20 free fermions in a polyomino of 16 squares

· A B · ·
C D E · ·
F G H I J
K L M · ·
N O P · ·

A to P are unit squares. Spinless fermions fill the lowest 20 levels λₙ of the continuum −∇² in their union, which has hard walls. Bound each level and the total energy. Which level is sin πx sin πy?

Bounds are rounded outwards (lower ones down, upper ones up). Gaps and percentages come from the printed bounds.

With area 16, the Li–Yau bound on the sum is 2π×20²/16 ≥ 157.0. Cutting the region into rectangles, and freeing each side that isn't entirely wall, lowers every level. A rectangle's levels are π² times the sum of (half-waves/length)² along x and y:

piece | size | hard on | levels/π²
AB | 2×1 | left, right, top | (1/2)² + (1/2)² = 1/2; 1 + (1/2)² = 5/4; too high: (1/2)² + (3/2)² = 5/2
CDEFGHKLMNOP | 3×4 | left, bottom | (1/6)² + (1/8)² = 25/576; (1/6)² + (3/8)² = 97/576; (1/2)² + (1/8)² = 17/64; (1/2)² + (3/8)² = 25/64; (1/6)² + (5/8)² = 241/576; (1/2)² + (5/8)² = 41/64; (5/6)² + (1/8)² = 409/576; (1/6)² + (7/8)² = 457/576; (5/6)² + (3/8)² = 481/576; (1/2)² + (7/8)² = 65/64; (5/6)² + (5/8)² = 625/576; (1/6)² + (9/8)² = 745/576; (7/6)² + (1/8)² = 793/576; (5/6)² + (7/8)² = 841/576; (7/6)² + (3/8)² = 865/576; (1/2)² + (9/8)² = 97/64; too high: (7/6)² + (5/8)² = 1009/576
IJ | 2×1 | right, bottom, top | (1/4)² + 1 = 17/16; (3/4)² + 1 = 25/16; too high: (5/4)² + 1 = 41/16

Hard partitions raise every level:

piece | size | levels/π²
AB, IJ | 2×1 | (1/2)² + 1 = 5/4; 1 + 1 = 2; too high: (3/2)² + 1 = 13/4
CDEFGHKLMNOP | 3×4 | (1/3)² + (1/4)² = 25/144; (1/3)² + (1/2)² = 13/36; (2/3)² + (1/4)² = 73/144; (1/3)² + (3/4)² = 97/144; (2/3)² + (1/2)² = 25/36; (2/3)² + (3/4)² = 145/144; 1 + (1/4)² = 17/16; (1/3)² + 1 = 10/9; 1 + (1/2)² = 5/4; (2/3)² + 1 = 13/9; 1 + (3/4)² = 25/16; (1/3)² + (5/4)² = 241/144; (4/3)² + (1/4)² = 265/144; 1 + 1 = 2; (2/3)² + (5/4)² = 289/144; (4/3)² + (1/2)² = 73/36; too high: (4/3)² + (3/4)² = 337/144

Crouzeix–Raviart levels μₙ on triangles of diameter at most h give 1/λₙ ≤ 1/μₙ + (0.1893h)² (Liu). This proves λ₂₃ ≥ 23.4, which lets the Lehmann–Goerisch method turn 22 piecewise polynomial Ritz functions into lower bounds. Level by level, there are four lower bounds and two upper ones:

n | ≥ cut | ≥ enclosing 5×5 box | ≥ Liu | ≥ Lehmann | ≤ Ritz | ≤ partitioned
1 | 0.42 | 0.78 | 1.54 | 1.55409 | 1.55410 | 1.72
2 | 1.66 | 1.97 | 3.02 | 3.03887 | 3.03888 | 3.57
3 | 2.62 | 1.97 | 4.63 | 4.66793 | 4.66794 | 5.01
4 | 3.85 | 3.15 | 5.01 | 5.04742 | 5.04744 | 6.65
5 | 4.12 | 3.94 | 6.50 | 6.56139 | 6.56140 | 6.86
6 | 4.93 | 3.94 | 7.51 | 7.56858 | 7.56860 | 9.94
7 | 6.32 | 5.13 | 9.29 | 9.40750 | 9.40756 | 10.49
8 | 7.00 | 5.13 | 9.53 | 9.64216 | 9.64219 | 10.97
9 | 7.83 | 6.71 | 10.91 | 11.02575 | 11.02580 | 12.34
10 | 8.24 | 6.71 | 11.37 | 11.48520 | 11.48526 | 12.34
11 | 10.02 | 7.10 | 11.67 | 11.79150 | 11.79156 | 12.34
12 | 10.48 | 7.89 | 12.67 | 12.83678 | 12.83685 | 14.26
13 | 10.70 | 7.89 | 14.17 | 14.36806 | 14.36815 | 15.43
14 | 12.33 | 9.86 | 15.28 | 15.53102 | 15.53122 | 16.52
15 | 12.76 | 9.86 | 15.54 | 15.76659 | 15.76685 | 18.17
16 | 13.58 | 10.26 | 15.89 | 16.14217 | 16.14237 | 19.74
17 | 14.41 | 10.26 | 18.27 | 18.54857 | 18.54943 | 19.74
18 | 14.82 | 11.44 | 18.65 | 18.98150 | 18.98250 | 19.74
19 | 14.95 | 11.44 | 19.35 | 19.73917 | 19.73922 | 19.81
20 | 15.42 | 12.63 | 19.45 | 19.78346 | 19.78509 | 20.02

Below, bracketing sums the cut and partitioned columns, and the finer Liu row and the last row sum theirs. The other rows are separate runs. Rows with a polynomial degree use Lehmann–Goerisch and Ritz, on meshes that are plain or graded towards the re-entrant corners. Liu's totals are compared with the last upper bound.

method | size | total ≥ | total ≤ | gap/upper | time
bracketing | 3 and 3 pieces | 176 | 256 | 31% | –
Liu, h = 0.50 | 364 edges | 192.8 | – | 17% | 80 ms
Liu, h = 0.13 | 6064 edges | 230.2 | – | 1.4% | 0.9 s
degree 2 | 109 functions | no bound, as Ritz value 22 is 25.48 | 250.4 | – | 10 ms
degree 3 | 259 functions | 228.7 | 234.7 | 2.6% | 30 ms
degree 3, graded | 565 functions | 231.1 | 234.2 | 1.3% | 70 ms
degree 5, graded | 2491 functions | 233.4877 | 233.4925 | 0.0021% | 0.2 s

The function sin πx sin πy vanishes on every grid line, so 2π² = 19.739… is an exact level. Only the enclosure of λ₁₉ contains it, so it is that level, and simple. It has 16 nodal domains, where Courant's theorem allows 19.